11 repelling beads joined by 14 springs

Classical beads a to k move in three dimensions. Each of the springs ab, ag, ah, ai, bc, bk, cd, de, ef, ej, fg, fh, fi, jk has the energy r²/2, and each of the 55 pairs of beads adds 1/r, r being their distance. Springs can cross. Enclose the lowest energy E₀.

Bounds are rounded outwards (lower ones down, upper ones up), the best c down, and energies in other dimensions up. Unless stated otherwise, gaps come from the printed bounds, and shares of the gap are rounded so that they add up.

For any w > 0, 1/r ≥ m(w) − wr²/2 with m = (3/2)w^(1/3), and equality at w = 1/r³. Giving each pair a weight w leaves Σ m(w) plus a quadratic form in the positions, with the matrix Ω = L − L(w), where L is the springs' graph Laplacian and L(w) that of the weights. So Ω ⪰ 0 proves E₀ ≥ Σ m(w).

Equal weights. The degrees are 4, 3, 2, 2, 3, 4, 2, 2, 2, 2, 2, and det(λ − L) = λ(λ − 1)(λ − 2)²(λ − 3)(λ − 5)(λ² − 5λ + 5)(λ³ − 10λ² + 26λ − 11). Its lowest nonzero root, 0.52265, must cover the eigenvalue 11w of L(w), so w = 0.04751 (rounded down) and E₀ ≥ 29.88.

Paths. There are 14, 20, 21 pairs at graph distances D = 1, 2, 3. Try w = c/D³. By Cauchy–Schwarz a pair's r² is at most D times the sum of r² along a shortest path, so it loads each spring there by c/D², shared equally among such paths. The loads, divided by c, are
ab ef: 1 + 5/4 + 9/9 = 3.25
bc bk de ej: 1 + 3/4 + (11/2)/9 = 2.3611
cd jk: 1 + 2/4 + (7/2)/9 = 1.8889
ag ah ai fg fh fi: 1 + (7/3)/4 + (8/3)/9 = 1.8796
Loads up to 1 keep Ω ⪰ 0, so c ≈ 0.3077. The unrounded c gives m ≈ 1.0127, 0.5063, 0.3376 and E₀ ≥ 31.39. Testing Ω directly allows c = 0.4406, for 35.38.

Free weights. E is convex in the Gram matrix of the beads, so its minimum in 10 dimensions is easy to find, and its unrounded distances give the best w, here rounded down.
pairs | D | r | w | m | r in 3D
ab ef | 1 | 1.735 | 0.191 | 0.8638 | 1.75
ag ah ai fg fh fi | 1 | 1.261 | 0.498 | 1.1890 | 1.24–1.31
bc bk de ej | 1 | 1.395 | 0.367 | 1.0739 | 1.40
cd jk | 1 | 1.259 | 0.501 | 1.1913 | 1.26
ac ak df fj | 2 | 2.732 | 0.049 | 0.5489 | 2.76
af | 2 | 1.387 | 0.374 | 1.0807 | 1.39
bd bj ce ek | 2 | 2.152 | 0.1 | 0.6962 | 2.16
bg bh bi eg eh ei | 2 | 2.641 | 0.0542 | 0.5677 | 2.45–3.02
ck dj | 2 | 2.057 | 0.114 | 0.7273 | 2.03
gh gi hi | 2 | 1.557 | 0.264 | 0.9623 | 1.30–1.97
ad aj cf fk | 3 | 3.035 | 0.0357 | 0.4939 | 3.06
ae bf | 3 | 2.443 | 0.0685 | 0.6137 | 2.46
be | 3 | 2.133 | 0.103 | 0.7031 | 2.14
cg ch ci dg dh di gj gk hj hk ij ik | 3 | 3.426 | 0.0248 | 0.4374 | 2.90–3.87
cj dk | 3 | 2.412 | 0.0712 | 0.6217 | 2.39
Ω has the diagonal 1.703, 1.541, 0.688, 0.688, 1.541, 1.703, 0.268, 0.268, 0.268, 0.688, 0.688, and exact elimination finds only the positive pivots 1.70, 1.16, 0.365, 0.148, 0.112, 0.320, 0.003, 0.003, 0.002, 0.007. So E₀ ≥ 39.74. Weights of 14 digits (<0.01 s) give 39.77, and with the best of 150 descents in 3D,
39.77 ≤ E₀ ≤ 40.01.

Relative to the upper bound, the gap is 25% with equal weights, 22% with paths, 12% with the best c and 0.60% with free weights. The relaxed optimum spans 5 dimensions (numerically), with Σx² = 19.5, 4.82, 4.23, 1.21, 1.21 along its principal axes. The trial has Σx² = 20.4, 6.06, 4.85. Of the gap, from unrounded values, 0.1% is the quadratic form Ω, and the tangents lose 99.9%, led by the rows of gh (50.7%), cg (32.0%) and bg (14.4%). The best energies found in 1D (50.77) and in 2D (42.14) obey the same bound.